Five spins coupled to two boson modes

X and Z are Pauli matrices, a string is a product of them, and a₁ and a₂ annihilate bosons. Enclose the lowest eigenvalue E₀ of
  (a) H = −X₁ − X₂ − X₃ − 2X₄ − 3X₅ + a₁†a₁ + (a₁ + a₁†)(Z₁ + Z₂ + Z₃ + Z₅) + 2a₂†a₂ + (a₂ + a₂†)(Z₁ + Z₂ + Z₄)
  (b) H = −X₁ − 4X₂ − X₃ − 3X₄ − 4X₅ + 2a₁†a₁ + (a₁ + a₁†)(Z₁ + Z₂ + 2Z₃ + 2Z₅) + 4a₂†a₂ + (a₂ + a₂†)(−Z₁ + 2Z₂ + Z₄)
  (c) H = −2X₁ − 4X₂ − 4X₃ − 2X₄ − X₅ + a₁†a₁ + (a₁ + a₁†)(Z₁ + Z₂ + Z₃ + 2Z₅) + a₂†a₂ + (a₂ + a₂†)(Z₁ − Z₂ + Z₄)

Bounds are rounded outwards (lower ones down, upper ones up). Percentages come from the rounded numbers as printed.

(a) A mode of frequency ω that couples to a spin operator Q has ωa†a + (a + a†)Q = ω(a + Q/ω)†(a + Q/ω) − Q²/ω. The first term is nonnegative, and is dropped. Here Q²/ω is
  (Z₁ + Z₂ + Z₃ + Z₅)²/1 = 4 + 2Z₁Z₂ + 2Z₁Z₃ + 2Z₁Z₅ + 2Z₂Z₃ + 2Z₂Z₅ + 2Z₃Z₅, for a₁
  (Z₁ + Z₂ + Z₄)²/2 = 3/2 + Z₁Z₂ + Z₁Z₄ + Z₂Z₄, for a₂
so H ≥ −11/2 + K, with K = −X₁ − X₂ − X₃ − 2X₄ − 3X₅ − 3Z₁Z₂ − 2Z₁Z₃ − 2Z₁Z₅ − 2Z₂Z₃ − 2Z₂Z₅ − 2Z₃Z₅ − Z₁Z₄ − Z₂Z₄. On any set of mutually anticommuting strings P, Σ⟨P⟩² ≤ 1, because the operator Σ⟨P⟩P has the mean Σ⟨P⟩² and squares to that same number. These inequalities can be added with weights. The weighted sets
  4 × {X₁, Z₁Z₂}
  1 × {X₂, Z₁Z₂}
  3 × {X₃, Z₁Z₃}
  3 × {X₂, Z₂Z₃}
  2 × {X₄, Z₁Z₄}
  2 × {X₄, Z₂Z₄}
  3 × {X₅, Z₁Z₅}
  3 × {X₅, Z₂Z₅}
  3 × {X₅, Z₃Z₅}
add up to 4⟨X₁⟩² + 4⟨X₂⟩² + 3⟨X₃⟩² + 4⟨X₄⟩² + 9⟨X₅⟩² + 5⟨Z₁Z₂⟩² + 3⟨Z₁Z₃⟩² + 3⟨Z₁Z₅⟩² + 3⟨Z₂Z₃⟩² + 3⟨Z₂Z₅⟩² + 3⟨Z₃Z₅⟩² + 2⟨Z₁Z₄⟩² + 2⟨Z₂Z₄⟩² ≤ 24. By Cauchy–Schwarz, with each squared coupling divided by its coefficient in that sum,
  ⟨K⟩² ≤ 24·(1/4 + 1/4 + 1/3 + 4/4 + 9/9 + 9/5 + 4/3 + 4/3 + 4/3 + 4/3 + 4/3 + 1/2 + 1/2) = 1476/5,
so E₀ ≥ −22.6814.

For an upper bound, give the spins (⟨Z⟩, ⟨X⟩) = (−1, 0), (−1, 0), (−1, 0), (−0.8, 0.6), (−0.96, 0.28), so that ⟨Q⟩ is −3.96 for a₁ and −2.8 for a₂. A coherent state with a = −⟨Q⟩/ω adds −⟨Q⟩²/ω, and ⟨H⟩ = −2·0.6 − 3·0.28 − 15.6816 − 0.5·7.84 = −21.6416.

Hence −22.6814 ≤ E₀ ≤ −21.6416, a gap of 4.8% of the trial energy's depth below the mean over all spin states with no bosons (at 0).

(b) Here Q²/ω is
  (Z₁ + Z₂ + 2Z₃ + 2Z₅)²/2 = 5 + Z₁Z₂ + 2Z₁Z₃ + 2Z₁Z₅ + 2Z₂Z₃ + 2Z₂Z₅ + 4Z₃Z₅, for a₁
  (−Z₁ + 2Z₂ + Z₄)²/4 = 3/2 − Z₁Z₂ − (1/2)Z₁Z₄ + Z₂Z₄, for a₂
so H ≥ −13/2 + K, with K = −X₁ − 4X₂ − X₃ − 3X₄ − 4X₅ − 2Z₁Z₃ − 2Z₁Z₅ − 2Z₂Z₃ − 2Z₂Z₅ − 4Z₃Z₅ + (1/2)Z₁Z₄ − Z₂Z₄. The weighted sets
  2 × {X₁, Z₁Z₃}
  1 × {X₃, Z₁Z₃}
  3 × {X₂, Z₂Z₃}
  1 × {X₄, Z₁Z₄}
  3 × {X₄, Z₂Z₄}
  3 × {X₅, Z₁Z₅}
  3 × {X₂, Z₂Z₅}
  1 × {X₃, Z₃Z₅}
  5 × {X₅, Z₃Z₅}
add up to 2⟨X₁⟩² + 6⟨X₂⟩² + 2⟨X₃⟩² + 4⟨X₄⟩² + 8⟨X₅⟩² + 3⟨Z₁Z₃⟩² + 3⟨Z₁Z₅⟩² + 3⟨Z₂Z₃⟩² + 3⟨Z₂Z₅⟩² + 6⟨Z₃Z₅⟩² + ⟨Z₁Z₄⟩² + 3⟨Z₂Z₄⟩² ≤ 22. By Cauchy–Schwarz,
  ⟨K⟩² ≤ 22·(1/2 + 16/6 + 1/2 + 9/4 + 16/8 + 4/3 + 4/3 + 4/3 + 4/3 + 16/6 + (1/4)/1 + 1/3) = 363,
so E₀ ≥ −13/2 − 11√3 ≥ −25.5526.

For an upper bound, give the spins (⟨Z⟩, ⟨X⟩) = (−0.96, 0.28), (−0.8, 0.6), (−1, 0), (0, 1), (−0.96, 0.28), so that ⟨Q⟩ is −5.68 for a₁ and −0.64 for a₂. Then ⟨H⟩ = −0.28 − 4·0.6 − 3 − 4·0.28 − 0.5·32.2624 − 0.25·0.4096 = −23.0336.

Hence −25.5526 ≤ E₀ ≤ −23.0336, a gap of 11% of the trial energy's depth below the mean over all spin states with no bosons (at 0).

(c) Here Q²/ω is
  (Z₁ + Z₂ + Z₃ + 2Z₅)²/1 = 7 + 2Z₁Z₂ + 2Z₁Z₃ + 4Z₁Z₅ + 2Z₂Z₃ + 4Z₂Z₅ + 4Z₃Z₅, for a₁
  (Z₁ − Z₂ + Z₄)²/1 = 3 − 2Z₁Z₂ + 2Z₁Z₄ − 2Z₂Z₄, for a₂
so H ≥ −10 + K, with K = −2X₁ − 4X₂ − 4X₃ − 2X₄ − X₅ − 2Z₁Z₃ − 4Z₁Z₅ − 2Z₂Z₃ − 4Z₂Z₅ − 4Z₃Z₅ − 2Z₁Z₄ + 2Z₂Z₄. The weighted sets
  1 × {X₁, Z₁Z₃}
  1 × {X₃, Z₁Z₃}
  1 × {X₂, Z₂Z₃}
  1 × {X₃, Z₂Z₃}
  2 × {X₄, Z₁Z₄}
  1 × {X₂, Z₂Z₄}
  1 × {X₄, Z₂Z₄}
  2 × {X₁, Z₁Z₅}
  2 × {X₅, Z₁Z₅}
  4 × {X₂, Z₂Z₅}
  4 × {X₃, Z₃Z₅}
add up to 3⟨X₁⟩² + 6⟨X₂⟩² + 6⟨X₃⟩² + 3⟨X₄⟩² + 2⟨X₅⟩² + 2⟨Z₁Z₃⟩² + 4⟨Z₁Z₅⟩² + 2⟨Z₂Z₃⟩² + 4⟨Z₂Z₅⟩² + 4⟨Z₃Z₅⟩² + 2⟨Z₁Z₄⟩² + 2⟨Z₂Z₄⟩² ≤ 20. By Cauchy–Schwarz,
  ⟨K⟩² ≤ 20·(4/3 + 16/6 + 16/6 + 4/3 + 1/2 + 4/2 + 16/4 + 4/2 + 16/4 + 16/4 + 4/2 + 4/2) = 570,
so E₀ ≥ −10 − √570 ≥ −33.8747.

For an upper bound, give the spins (⟨Z⟩, ⟨X⟩) = (0.96, 0.28), (0.96, 0.28), (0.96, 0.28), (0, 1), (1, 0), so that ⟨Q⟩ is 4.88 for a₁ and 0 for a₂. Then ⟨H⟩ = −2·0.28 − 4·0.28 − 4·0.28 − 2 − 23.8144 = −28.6144.

Hence −33.8747 ≤ E₀ ≤ −28.6144, a gap of 18% of the trial energy's depth below the mean over all spin states with no bosons (at 0).